An electron outside a charged metal sphere

The sphere has radius a = 7 and charge 2, and the electron has ℓ = 0. At height z, with the centrifugal term included, v = 0.25/z − 0.25/(z + 14) − 3.5/(z + 7)² + 2/(z + 7). In atomic units H = −½ d²/dz² + V on the continuum z > 0, with a hard wall at 0 and V = −v. Enclose E, the second level.

Bounds are rounded outwards (lower ones down, upper ones up). Gaps come from the printed numbers.

Near 0, v ≈ 0.25/z + 11/56, and far out v ≈ 2/(z + 7) + 171.5/(z + 7)⁴.

Some values, each from the unrounded v:
z | z·v | V
0.3 | 0.307 | −1.02
1 | 0.429 | −0.429
3 | 0.701 | −0.234
5 | 0.896 | −0.179
8 | 1.10 | −0.138
10 | 1.20 | −0.120
20 | 1.49 | −0.0744
30 | 1.62 | −0.0541
50 | 1.76 | −0.0351

Temple's E ≥ ⟨H⟩ − variance/(ρ − ⟨H⟩) needs a floor ρ under all but two levels. Counting nodes in a staircase below V gives ρ = −0.0611.

Lehmann's and Ritz's bounds from z (1 + (α − 0.25)z)exp(−αz), with a geometric sequence of α chosen afresh in each row. The moments (uncertified) are Ritz's, and the variance is that of the mixture with the highest Temple bound. Gaps are relative to the binding at the best upper bound.
functions | first α | ratio | ⟨z⟩ | ⟨v⟩ | variance | lower | upper | gap/binding | seconds, given the α
2 | 0.28 | 1.3 | 11.7 | 0.128 | 2.5e-5 | −0.09163 | −0.09078 | 0.0093 | 0.02
3 | 0.33 | 1.2 | 11.1 | 0.132 | 2.3e-6 | −0.091196 | −0.091142 | 5.9e-4 | 0.02
4 | 0.3 | 1.2 | 10.9 | 0.133 | 4.7e-6 | −0.091201 | −0.091177 | 2.6e-4 | 0.02
6 | 0.3 | 1.2 | 10.9 | 0.133 | 3.5e-8 | −0.09119076 | −0.09119060 | 1.8e-6 | 0.03
9 | 0.2 | 1.2 | 10.9 | 0.133 | 4.4e-12 | −0.09119063873 | −0.09119063859 | 1.5e-9 | 0.04

So −0.09119063873 ≤ E ≤ −0.09119063859. Half of the variance comes from z < 8.2 with two functions, and from z < 14 with 9. The state is bound by about 2480 meV, 0.58 nm above the wall on average.

Some low levels:
level | lower | upper
1 | −0.167033 | −0.167032
2 | −0.091191 | −0.091190
3 | −0.060106 | −0.060105
4 | −0.043089 | −0.043087